A ladder of bounds on the lowest ¹A₁, ³B₂ and ¹B₂ levels of Li₃⁷⁺ (isosceles triangle with apex angle 120°, R = 1.5 bohr)

Two electrons move in the continuum around fixed nuclei: Li(1) and Li(3) are each a distance R from Li(2), at an angle of 120°, where R = 1.5. In atomic units Ĥ = h₁ + h₂ + 1/r₁₂, with h = −∇²/2 − 3/r_Li(1) − 3/r_Li(2) − 3/r_Li(3). Energies omit the nuclear repulsion, 2·9/1.5 + 9/2.598 ≈ 15.464. The point group is C2v, with Li(1) at (0, 1.30, −0.25), Li(2) at (0, 0, 0.50) and Li(3) at (0, −1.30, −0.25). In each of the sectors ¹A₁ (totally symmetric), ³B₂ (transforming like y) and ¹B₂, the levels are E₀ ≤ E₁ ≤ …, with each multiplet counted once. Enclose E₀.

Bounds are rounded outwards (lower ones and ρ down, upper ones up). Percentage gaps come from the printed numbers.

The simplest bound unites the centres. With the hydrogen-like g_A = −∇²/2 − 9/r_A, h = (1/3)g_Li(1) + (1/3)g_Li(2) + (1/3)g_Li(3), so dropping the repulsion and filling each g's shells gives at least −81 for singlets (1s²) and −50.625 for triplets (1s 2s). The states of h below −2.68 are counted by the eigenvalues above 1 of its Birman–Schwinger kernel. Expanding that in 1518 Sturmians, with a bound on the rest, shows that eigenvalue number 16 is at most 0.971, so there are only 15: 7×a₁ + 4×b₂ + 3×b₁ + a₂. Gaussian orbitals |i⟩ approximate those, and 4×a₁ + 2×b₁ + 3×b₂ + a₂ more allow for correlation. Bounds on their residuals prove h ≥ Σ eᵢ|i⟩⟨i| − 2.68(1 − P), where P projects on all 25. These are the main ones used below, with their radius about the centre of charge, their mean inverse distance from each kind of centre (which shows where they sit) and their e:

orbital | √⟨r²⟩ | ⟨1/r_Li(1)⟩ | ⟨1/r_Li(2)⟩ | e
1a₁ | 0.821 | 0.81 | 2.62 | −8.653
1b₂ | 1.37 | 1.69 | 0.71 | −7.709
2a₁ | 1.32 | 1.58 | 1.16 | −7.484
3a₁ | 1.24 | 0.75 | 0.94 | −4.668
2b₂ | 1.4 | 0.80 | 1.01 | −4.266

¹A₁ has 11·12/2 (a₁⊗a₁) + 7·8/2 (b₂⊗b₂) + 5·6/2 (b₁⊗b₁) + 2·3/2 (a₂⊗a₂) = 112 configurations. ³B₂ has 11·7 (a₁⊗b₂) + 5·2 (b₁⊗a₂) = 87 configurations. ¹B₂ has 11·7 (a₁⊗b₂) + 5·2 (b₁⊗a₂) = 87 configurations. Without repulsion a configuration has its bare energy, the sum of its e. A state with an electron outside P is only known to lie above −8.653 − 2.68 = −11.333, a ceiling on every bound from these orbitals. Bazley's projection restores part of the repulsion: by Cauchy–Schwarz, 1/r₁₂ is at least the operator that is (Q r₁₂ Q)⁻¹ on a set Q of configurations and 0 elsewhere, so that replacement lowers every level.

Alone in Q, a configuration is lifted by 1/⟨r₁₂⟩, which is less than its true ⟨1/r₁₂⟩, while the others stay at their bare energies. The lowest few are:

sector | configuration | bare | ⟨r₁₂⟩ | bare + 1/⟨r₁₂⟩ | ⟨1/r₁₂⟩
¹A₁ | (1a₁)² | −8.653 − 8.653 = −17.306 | 0.9250 | −16.22 | 1.57
¹A₁ | 1a₁ 2a₁ | −8.653 − 7.484 = −16.137 | 1.355 | −15.40 | 1.17
¹A₁ | (1b₂)² | −7.709 − 7.709 = −15.418 | 1.633 | −14.81 | 1.14
¹A₁ | (2a₁)² | −7.484 − 7.484 = −14.968 | 1.625 | −14.35 | 1.07
³B₂ | 1a₁ 1b₂ | −8.653 − 7.709 = −16.362 | 1.708 | −15.78 | 0.651
³B₂ | 1b₂ 2a₁ | −7.709 − 7.484 = −15.193 | 2.392 | −14.77 | 0.461
³B₂ | 1a₁ 2b₂ | −8.653 − 4.266 = −12.919 | 1.449 | −12.23 | 0.828
³B₂ | 1b₂ 3a₁ | −7.709 − 4.668 = −12.377 | 1.734 | −11.80 | 0.682
¹B₂ | 1a₁ 1b₂ | −8.653 − 7.709 = −16.362 | 1.387 | −15.64 | 0.909
¹B₂ | 1b₂ 2a₁ | −7.709 − 7.484 = −15.193 | 0.8833 | −14.06 | 1.71
¹B₂ | 1a₁ 2b₂ | −8.653 − 4.266 = −12.919 | 1.358 | −12.18 | 1.03
¹B₂ | 1b₂ 3a₁ | −7.709 − 4.668 = −12.377 | 1.661 | −11.77 | 0.773

With Q made of all configurations of the lowest orbitals (11 s in all), each sector's first two levels are bounded as follows:

orbitals | size of Q in ¹A₁ | E₀ ≥ | E₁ ≥ | size of Q in ³B₂ | E₀ ≥ | E₁ ≥ | size of Q in ¹B₂ | E₀ ≥ | E₁ ≥
1 | 1 | −16.225 | −16.137 | 0 | −16.362 | −15.193 | 0 | −16.362 | −15.193
2 | 2 | −16.215 | −16.137 | 1 | −15.777 | −15.193 | 1 | −15.641 | −15.193
3 | 4 | −16.196 | −15.216 | 2 | −15.766 | −14.753 | 2 | −15.624 | −13.903
4 | 7 | −16.192 | −15.210 | 3 | −15.763 | −14.752 | 3 | −15.624 | −13.893
6 | 10 | −16.184 | −15.206 | 6 | −15.753 | −14.742 | 6 | −15.609 | −13.873
9 | 20 | −16.167 | −15.173 | 11 | −15.751 | −14.742 | 11 | −15.605 | −13.861
15 | 45 | −16.163 | −15.163 | 31 | −15.745 | −14.734 | 31 | −15.593 | −13.822
20 | 73 | −16.144 | −15.155 | 53 | −15.741 | −14.733 | 53 | −15.584 | −13.801
25 | 112 | −16.130 | −15.109 | 87 | −15.735 | −14.727 | 87 | −15.573 | −13.725

For a normalized ψ of K symmetrized correlated Gaussians, λ = ⟨Ĥ⟩ is an upper bound and r = (Ĥ − λ)ψ is the residual. If λ < ρ ≤ E₁, then (Ĥ − E₀)(Ĥ − ρ) ≥ 0, which gives Temple's E₀ ≥ λ − ‖r‖²/(ρ − λ). Even with half its kinetic energy, h is certified to stay above −15.1. So with T the electrons' kinetic energy and any s > 0, Ĥ + c ≥ (T + s)/2 for c = 30.2 + s/2. Dividing the product by Ĥ + c discounts the residual's short wavelengths, and gives the weighted bound E₀ ≥ λ − μ(ρ + c)/(ρ − λ) for a certified μ ≥ 2⟨r|(T + s)⁻¹|r⟩. Both norms are rounded up far enough to cover the rounding of λ.

¹A₁ has ρ = −15.109, s = 5 and c = 32.7:

K | λ | ‖r‖² | μ | Temple's bound | weighted bound | seconds
4 | −15.715 | 35.2 | 0.526 | −73.9 | −30.984 | 0.2
8 | −15.959 | 26.7 | 0.200 | −47.4 | −20.099 | 0.4
16 | −16.041 | 17.7 | 0.0513 | −35.1 | −17.010 | 0.9
32 | −16.060 | 8.55 | 0.00863 | −25.06 | −16.220 | 2.0
64 | −16.0636 | 3.53 | 0.000951 | −19.77 | −16.0812 | 5.0
128 | −16.06404 | 1.22 | 8.53×10⁻⁵ | −17.35 | −16.06562 | 16
256 | −16.064072 | 0.572 | 1.02×10⁻⁵ | −16.663 | −16.064260 | 61

In the last row ρ − λ = 0.955072, so the weighted bound subtracts 1.02×10⁻⁵·17.591/0.955072 ≤ 0.000188.

³B₂ has ρ = −14.727, s = 5 and c = 32.7:

K | λ | ‖r‖² | μ | Temple's bound | weighted bound | seconds
4 | −15.416 | 43.3 | 0.582 | −78.3 | −30.598 | 0.2
8 | −15.647 | 30.3 | 0.151 | −48.6 | −18.597 | 0.3
16 | −15.702 | 17.0 | 0.0286 | −33.2 | −16.230 | 0.8
32 | −15.7137 | 7.16 | 0.00371 | −22.98 | −15.7813 | 1.8
64 | −15.71509 | 2.88 | 0.000386 | −18.63 | −15.72212 | 5.3
128 | −15.715225 | 1.09 | 3.75×10⁻⁵ | −16.82 | −15.715908 | 16
256 | −15.715236 | 0.444 | 5.93×10⁻⁶ | −16.165 | −15.715344 | 58

In the last row ρ − λ = 0.988236, so the weighted bound subtracts 5.93×10⁻⁶·17.973/0.988236 ≤ 0.000108.

¹B₂ has ρ = −13.725, s = 5 and c = 32.7:

K | λ | ‖r‖² | μ | Temple's bound | weighted bound | seconds
4 | −15.325 | 39.7 | 0.379 | −40.2 | −19.820 | 0.1
8 | −15.491 | 26.7 | 0.111 | −30.7 | −16.684 | 0.3
16 | −15.533 | 14.1 | 0.0224 | −23.34 | −15.769 | 0.6
32 | −15.5424 | 6.91 | 0.00360 | −19.35 | −15.5800 | 1.5
64 | −15.54384 | 2.86 | 0.000430 | −17.12 | −15.54833 | 4.7
128 | −15.543983 | 0.953 | 4.51×10⁻⁵ | −16.068 | −15.544454 | 15
256 | −15.5439979 | 0.393 | 5.58×10⁻⁶ | −15.761 | −15.5440562 | 58

In the last row ρ − λ = 1.8189979, so the weighted bound subtracts 5.58×10⁻⁶·18.975/1.8189979 ≤ 0.0000583.

Here are the lower bounds together. In brackets is each one's gap to the best upper bound, relative to the ionization energy (the ion's ground energy, from a separate trial function, less this level's upper bound: −8.647 + 16.064 = 7.417 for ¹A₁, −8.647 + 15.715 = 7.068 for ³B₂, −8.647 + 15.543 = 6.896 for ¹B₂).

method | ¹A₁ | ³B₂ | ¹B₂
united centres | −81 (876%) | −50.625 (494%) | −81 (949%)
bare | −17.306 (17%) | −16.362 (9.2%) | −16.362 (12%)
Bazley, one configuration | −16.225 (2.2%) | −15.777 (0.87%) | −15.641 (1.4%)
Bazley, 25 orbitals | −16.130 (0.89%) | −15.735 (0.28%) | −15.573 (0.42%)
Temple | −16.663 (8.1%) | −16.165 (6.4%) | −15.761 (3.1%)
weighted | −16.064260 (0.0025%) | −15.715344 (0.0015%) | −15.5440562 (0.00085%)
E₀ ∈ | [−16.064260, −16.064072] | [−15.715344, −15.715236] | [−15.5440562, −15.5439979]

³B₂ − ¹A₁ is in [0.348728, 0.349024], and the first row whose bound on ³B₂ proves that order is "Bazley, one configuration". ¹B₂ − ¹A₁ is in [0.5200158, 0.5202621], and the first row whose bound on ¹B₂ proves that order is "Bazley, one configuration". Adding at least 15.464 for the centres puts ¹A₁ above −0.601, at least 8.399 above separated ground-state Li²⁺ + Li²⁺ + Li³⁺ (−9/2 − 9/2 = −9). Adding at least 15.464 for the centres puts ³B₂ above −0.252, at least 8.748 above separated ground-state Li²⁺ + Li²⁺ + Li³⁺. The lowest triplet is ³B₂, as the same methods give ³A₁ ≥ −15.460, ³B₁ ≥ −12.534 and ³A₂ ≥ −11.804. The last trial functions have these means, which are not bounds (Σ runs over the electrons, and equivalent centres are averaged):

state | kinetic energy | r₁₂ | 1/r₁₂ | Σ1/r_Li(1) | Σ1/r_Li(2)
¹A₁ | 7.312 | 1.41 | 0.940 | 2.124 | 3.857
³B₂ | 8.452 | 1.82 | 0.611 | 2.580 | 3.099
¹B₂ | 8.961 | 1.54 | 0.741 | 2.404 | 3.607